Closed-form bounds for a 15-site piece of the square lattice in the Hubbard model

The sites, with one orbital each, lie on a square grid:

     1   2       3   4
 5   6   7   8   9  10
    11      12
    13  14  15

The 17 nearest-neighbour bonds are 1–2, 3–4, 5–6–7–8–9–10, 13–14–15, 1–6, 2–7, 3–9, 4–10, 6–11, 8–12, 11–13 and 12–15. The Hamiltonian is H = −t Σ hᵢⱼ + U Σ nᵢ↑nᵢ↓, where hᵢⱼ = Σσ (c†ᵢσ cⱼσ + h.c.) hops along a bond. Here t = 1 and U = 4, so energies are in units of t.

We bracket E₀, the lowest energy of this finite lattice model with 15 electrons, from the bond graph and its spectrum. Working figures are rounded, while bounds come from interval arithmetic.

Bounds are rounded outwards (lower ones down, upper ones up), and working figures to the nearest. Gaps and percentages come from the printed bounds, and a percentage after “at least” is rounded down.

The graph is bipartite, with the eight sites 1, 4, 5, 7, 9, 11, 12 and 14 on one sublattice and seven on the other, so by Lieb's theorem the ground state has spin 1/2. Its adjacency matrix A has three zero eigenvalues, and the others are ±x, where y = x² solves y⁶ − 17y⁵ + 107y⁴ − 310y³ + 416y² − 226y + 40 = 0. So x = 2.515, 2.141, 1.722, 1.470, 0.781 and 0.594. Dropping the repulsion gives E₀ ≥ −2Σx ≥ −18.447.

Langer and Mattis's bound splits H − 15 by spin, into two copies of Tσ + Σsᵢ(nᵢσ − ½), where Tσ is one spin's hopping and sᵢ = 2nᵢ,−σ − 1 = ±1 is conserved. With s the diagonal matrix of those signs, each is at least −½tr√(A² + 1 − (As + sA)). Changing sign on one sublattice reverses only the last term, so by concavity it can be dropped:
E₀ ≥ 15 − tr√(A² + 1) ≈ 15 − 2(2.707 + 2.363 + 1.991 + 1.778 + 1.269 + 1.163) − 3×1 = −10.542, and the certified bound is E₀ ≥ −10.543.

Counting closed walks avoids the eigenvalues. From tr A² = 34, Jensen's inequality gives E₀ ≥ 15 − 15√(34/15 + 1) ≥ −12.111. The graph has 17 bonds, 25 two-bond paths, 35 three-bond paths, seven three-armed stars, two 4-cycles and four tailed 4-cycles, so tr A⁴ = 2×17 + 4×25 + 8×2 = 150 and tr A⁶ = 2×17 + 12×25 + 6×35 + 12×7 + 48×2 + 12×4 = 772. The Gauss rule with these moments of y = x² has nodes at the roots of 547y² − 3240y + 1874, 0.64965 and 5.27357, with weights 9.75439 and 5.24561. It can only overestimate √(y + 1), whose fourth derivative is negative, so E₀ ≥ −10.668, which recovers 92% of the 1.568 that Jensen lost.

For upper bounds, let the two spins fill the negative levels of −A with opposite staggered potentials ±Δ. At Δ = 1.6, with ω = √(x² + Δ²), each eigenvalue ±x contributes −x²/ω to the hopping energy and Δ/ω to the total staggered moment.

x | eigenvalues | ω | x²/ω | Δ/ω
2.515 | 2 | 2.981 | 2.122 | 0.537
2.141 | 2 | 2.673 | 1.715 | 0.599
1.722 | 2 | 2.351 | 1.261 | 0.681
1.470 | 2 | 2.173 | 0.994 | 0.736
0.781 | 2 | 1.780 | 0.343 | 0.899
0.594 | 2 | 1.707 | 0.207 | 0.937
0.000 | 3 | 1.600 | 0.000 | 1.000

The hopping energy is −13.284, and the moment per site is m = 0.7852. Each site's double occupancy is (1 − mᵢ²)/4, and uneven moments only lower the total, so this spin-density wave's repulsion is at most 15(1 − m²) ≈ 5.752, and E₀ ≤ −7.532. A self-consistent unrestricted determinant reaches −7.577, with |n↑ − n↓| = 0.89 (5), 0.82 (1, 3, 10), 0.81 (4), 0.80 (2), 0.78 (11, 12), 0.77 (13, 14, 15), 0.73 (7, 9), 0.69 (8) and 0.64 (6) on the sites in brackets.

A product of singlets puts the two-electron ground state on 2–7, 3–9, 4–10, 5–6, 8–12, 11–13 and 14–15 (2 − √8 = −0.8284 each), and leaves one electron on site 1. The other 10 bonds average to zero, so E₀ ≤ −5.798.

With the unrestricted determinant, −10.543 ≤ E₀ ≤ −7.577, a gap of 39% of that state's binding energy from separate sites. A matrix-product state of bond dimension 200 reaches −8.855, so at least 43% of that gap is on the upper side. Redoing the closed-form constructions at other U gives:

U | E₀ ≥ | ≤ spin-density wave | ≤ product of singlets | gap to the best of these
0.5 | −17.026 | −16.661 | −12.358 | 2.2%
1 | −15.759 | −14.914 | −10.930 | 5.7%
2 | −13.626 | −11.750 | −8.652 | 16%
8 | −6.997 | −4.113 | −3.304 | 70%
16 | −3.996 | −2.107 | −1.723 | 90%